Cluster expansion of a lattice gas on the 1/5-depleted square lattice: how to share the energy among clusters

The infinite 1/5-depleted square lattice consists of the integer points (x, y) with x + 2y not divisible by 5, with metric R² = x² + y². Each site has an occupation n = 0 or 1, and H = Σ V nᵢnⱼ + Σ W nᵢnⱼnₖ + Σ Y nᵢnⱼnₖnₗ − Σ μ nᵢ, counting each pair once, with couplings labelled by symmetry class. W acts on every image of the right triangle (1,0), (0,1), (1,1) (1 per site). Y acts on every image of the square (1,0), (2,0), (1,1), (2,1) (1/4 per site).

class | R² | example | pairs per site
1 | 1 | (1,0) to (2,0) | 1
1′ | 1 | (0,1) to (1,1) | 1/2

Bound the ground-state energy per site, E₀, for (V₁, V₁′, W, Y, μ) = (5, −3, 1, −1, 5), (5, 3, −1, 1, 5) and (10, 2, 3, −2, 23).

With spatial averages θ = ⟨n⟩, P = ⟨nᵢnⱼ⟩, T = ⟨nᵢnⱼnₖ⟩ and U = ⟨nᵢnⱼnₖnₗ⟩, the energy per site is E = V₁P₁ + (1/2)V₁′P₁′ + WT + (1/4)YU − μθ. If a cluster's energy ε averages to E over its symmetry images, then E₀ ≥ min ε. Equal shares divide each coefficient by the number of such terms in the cluster. Optimized shares, from a linear program, move weight between terms that are congruent under the lattice's symmetries. Consistent marginals also allow differences of congruent products that are not in H, which average to zero too. Every bound is checked exactly on all states. The clusters need not be nested, and a site's letter also stands for its value.

sites | cluster | terms in θ, P₁, P₁′, T, U | states up to symmetry
8 | a (1,−1), b (1,0), c (2,0), d (3,0), e (0,1), f (1,1), g (2,1), k (2,2) | 8, 4, 4, 4, 1 | 70
12 | a (0,−1), b (1,−1), c (3,−1), d (1,0), e (2,0), f (3,0), g (0,1), k (1,1), l (2,1), m (0,2), o (2,2), p (3,2) | 12, 8, 4, 8, 1 | 1044

For (5, −3, 1, −1, 5), take particles only where 2x − y ≡ 1, 4 mod 5 (4-site cell). Its moments (θ, P₁, P₁′, T, U) are (1/2, 0, 1/2, 0, 0), so E₀ ≤ −13/4. The table gives a lowest state of each cluster under equal shares, and its lower bounds. Gaps, in brackets, are relative to the ordering energy (a uniformly random configuration’s energy minus this one’s), −97/64 + 13/4 = 111/64. Consistent marginals gain nothing over optimized shares on these clusters. An entry “same” repeats the bound to its left.

sites | lowest state | equal | optimized
8 | 10111101 | −9/2 (72%) | −13/4
12 | 010011110001 | −13/4 | same

So E₀ = −13/4. On 8 sites equal shares pick 10111101, which, averaged over the cluster's symmetries, gives ⟨b⟩ = 1/2 but ⟨a⟩ = 1, although these are congruent.

For (5, 3, −1, 1, 5), take particles only where x + y ≡ 0 mod 2 (8-site cell). Its moments are (1/2, 0, 0, 0, 0), so E₀ ≤ −5/2. Gaps, in brackets, are relative to the ordering energy, −63/64 + 5/2 = 97/64. Consistent marginals gain nothing over optimized shares on these clusters.

sites | lowest state | equal | optimized
8 | 10111101 | −3 (33%) | −5/2
12 | 011010010101 | −5/2 | same

So E₀ = −5/2.

For (10, 2, 3, −2, 23), take vacancies only at (1,−1), (−1,0), (3,0), (0,1), (2,2), (0,3), with periods (4,−2), (2,4) (16-site cell). Its moments are (5/8, 1/4, 1/4, 0, 1/4), so E₀ ≤ −47/4. Gaps, in brackets, are relative to the ordering energy, −269/32 + 47/4 = 107/32. Consistent marginals gain nothing over optimized shares on these clusters.

sites | lowest state | equal | optimized
8 | 10111101 | −67/4 (150%) | −71/6 (2.5%)
12 | 111011110111 | −155/12 (35%) | −71/6 (2.5%)

So −71/6 ≤ E₀ ≤ −47/4.

The linear programs took 0.07 s on 8 sites and 0.3 s on 12 sites.